Quantum Max Cut on a triakis tetrahedron, with weights

On 8 qubits, hᵢⱼ = (1 − SWAPᵢⱼ)/2 projects on a singlet. Bound the top eigenvalue λ of Σ w hᵢⱼ over the 18 edges:
w = 3 on 2–4, 2–6, 2–7, 4–5, 4–6, 4–7, 5–6, 5–7, 6–7
w = 2 on 1–2, 2–3, 2–8
w = 1 on 1–4, 1–7, 3–4, 3–6, 6–8, 7–8

Bounds are rounded outwards (lower ones down, upper ones up). Percentages come from the printed bounds, and the share of λ that the matching achieves is rounded down.

Any state's score bounds λ from below. A maximum cut, {1,3,6,7,8} | {2,4,5}, misses 1–7, 2–4, 3–6, 4–5, 6–7, 6–8, 7–8, and scores 26/2 as a product state. Singlets on the matching 1–2, 4–5, 6–7 leave 1/4 on the other edges, and score 8 + 31/4 = 15.75.

From above, a star of d edges has Σh ≤ (d+1)/2, so the positive parts of 2⟨h⟩ − 1 form a fractional matching. Its dual, yᵢ + yⱼ ≥ w with y = 2 on {2} and 3/2 on {4,5,6,7} (0 elsewhere), gives λ ≤ (39 + 8)/2 = 23.5.

Squares of Hermitian operators are nonnegative, and expand by h² = h and {hᵢⱼ, hᵢₖ} = (hᵢⱼ + hᵢₖ − hⱼₖ)/2. Images are under the 6 symmetries generated by (3 8)(4 7) and (1 3)(6 7).
  (9 − 3(h₁₂ + h₂₃ + h₂₈) − 4(h₂₄ + h₂₆ + h₂₇))² ≤ 81 − 18(h₁₂ + h₂₃ + h₂₈) − 22(h₂₄ + h₂₆ + h₂₇) − 6(h₁₄ + h₁₇ + h₃₄ + h₃₆ + h₆₈ + h₇₈) − 8(h₄₆ + h₄₇ + h₆₇) (non-edges dropped), weight 21
  (6 − (h₁₄ + h₃₄) − 2h₂₄ − 3(h₄₅ + h₄₆ + h₄₇))² ≤ 36 − 5(h₁₄ + h₃₄) − 9h₂₄ − 12(h₄₅ + h₄₆ + h₄₇) − (h₁₂ + h₂₃) − 1.5(h₁₇ + h₃₆) − 3(h₂₆ + h₂₇) − 4.5(h₅₆ + h₅₇ + h₆₇) (non-edges dropped), weight 2, 3 images
  (8 − 2(h₁₄ + h₃₄) − 3(h₂₄ + h₄₅) − 4(h₄₆ + h₄₇))² ≤ 64 − 12(h₁₄ + h₃₄) − 16.5(h₂₄ + h₄₅) − 20(h₄₆ + h₄₇) − 3(h₁₂ + h₂₃) − 4(h₁₇ + h₃₆) − 6(h₂₆ + h₂₇ + h₅₆ + h₅₇) − 8h₆₇ (non-edges dropped), weight 4, 3 images
  (8 − 5(h₄₅ + h₅₆ + h₅₇))² = 64 − 30(h₄₅ + h₅₆ + h₅₇) − 12.5(h₄₆ + h₄₇ + h₆₇), weight 15
The weighted sum is ≥ 0, with constant 21×81 + 3×2×36 + 3×4×64 + 15×64 = 3645. Dropping non-edges, each coefficient of −h should reach 202w:
  1–2, 2–3, 2–8: 21×18 + 2×2×1 + 2×4×3 = 406
  1–4, 1–7, 3–4, 3–6, 6–8, 7–8: 21×6 + 2×5 + 2×1.5 + 4×12 + 4×4 = 203
  2–4, 2–6, 2–7: 21×22 + 2×9 + 2×2×3 + 4×16.5 + 2×4×6 = 606
  4–5, 5–6, 5–7: 2×12 + 2×2×4.5 + 4×16.5 + 2×4×6 + 15×30 = 606
  4–6, 4–7, 6–7: 21×8 + 2×2×12 + 2×4.5 + 2×4×20 + 4×8 + 15×12.5 = 604.5, short by 1.5 each
Since h ≤ 1, λ ≤ (3645 + 4.5)/202 < 18.0669.

Diagonalization certifies 17.03661 ≤ λ ≤ 17.03662. Measured from the lower end, the stars are 38% off and these squares 6.0%. At level k of a hierarchy, a semidefinite program finds the best sum of squares of degree-k polynomials in Paulis or swaps:
  Pauli level 1 (9 moments): λ ≤ 20.3384, 19% off
  swap level 1 (53 moments): λ ≤ 17.2666, 1.3% off
  Pauli level 2 (53 moments): λ ≤ 17.1774, 0.83% off
  swap level 1 plus products of two edges (138 moments, 0.4 s): λ ≤ 17.03662, <0.001% off

Uncertified ⟨h⟩ at swap level 1 (in brackets, one of several top eigenstates, symmetrized), for one edge of each symmetry class: 0.57 (0.63) on 1–2, 0.33 (0.27) on 1–4, 0.37 (0.32) on 2–4, 0.51 (0.49) on 4–5, 0.44 (0.48) on 4–6. The relaxation puts 4.060 on the 10 pairs within {2,4,5,6,7}, where a total spin ≥ 1/2 allows (5 − 1)(5 + 3)/8 = 4. That constraint alone gives 17.2535, closing 6% of the gap.

Total spin 4 scores 0. For each lower total spin S, the top eigenvalue, and its bound from swap level 1 with ⟨hS²⟩ = S(S+1)⟨h⟩ imposed:
  S = 3, irrep [7,1], dimension 8 − 1 = 7: x/2 ≈ 9.362, where x³ − 36x² + 385x − 1152 = 0; bound 9.363
  S = 2, irrep [6,2], dimension 28 − 8 = 20: 14.979; bound 15.016
  S = 1, irrep [5,3], dimension 56 − 28 = 28: 17.037; bound 17.249
  S = 0, irrep [4,4], dimension 70 − 56 = 14: x/2 ≈ 16.561, where x⁴ − 102x³ + 3835x² − 62914x + 379410 = 0; bound 16.609
Only S = 1 has a bound reaching λ.

By the printed squares alone, the matching achieves 15.75/18.0669 ≥ 87.1% of λ.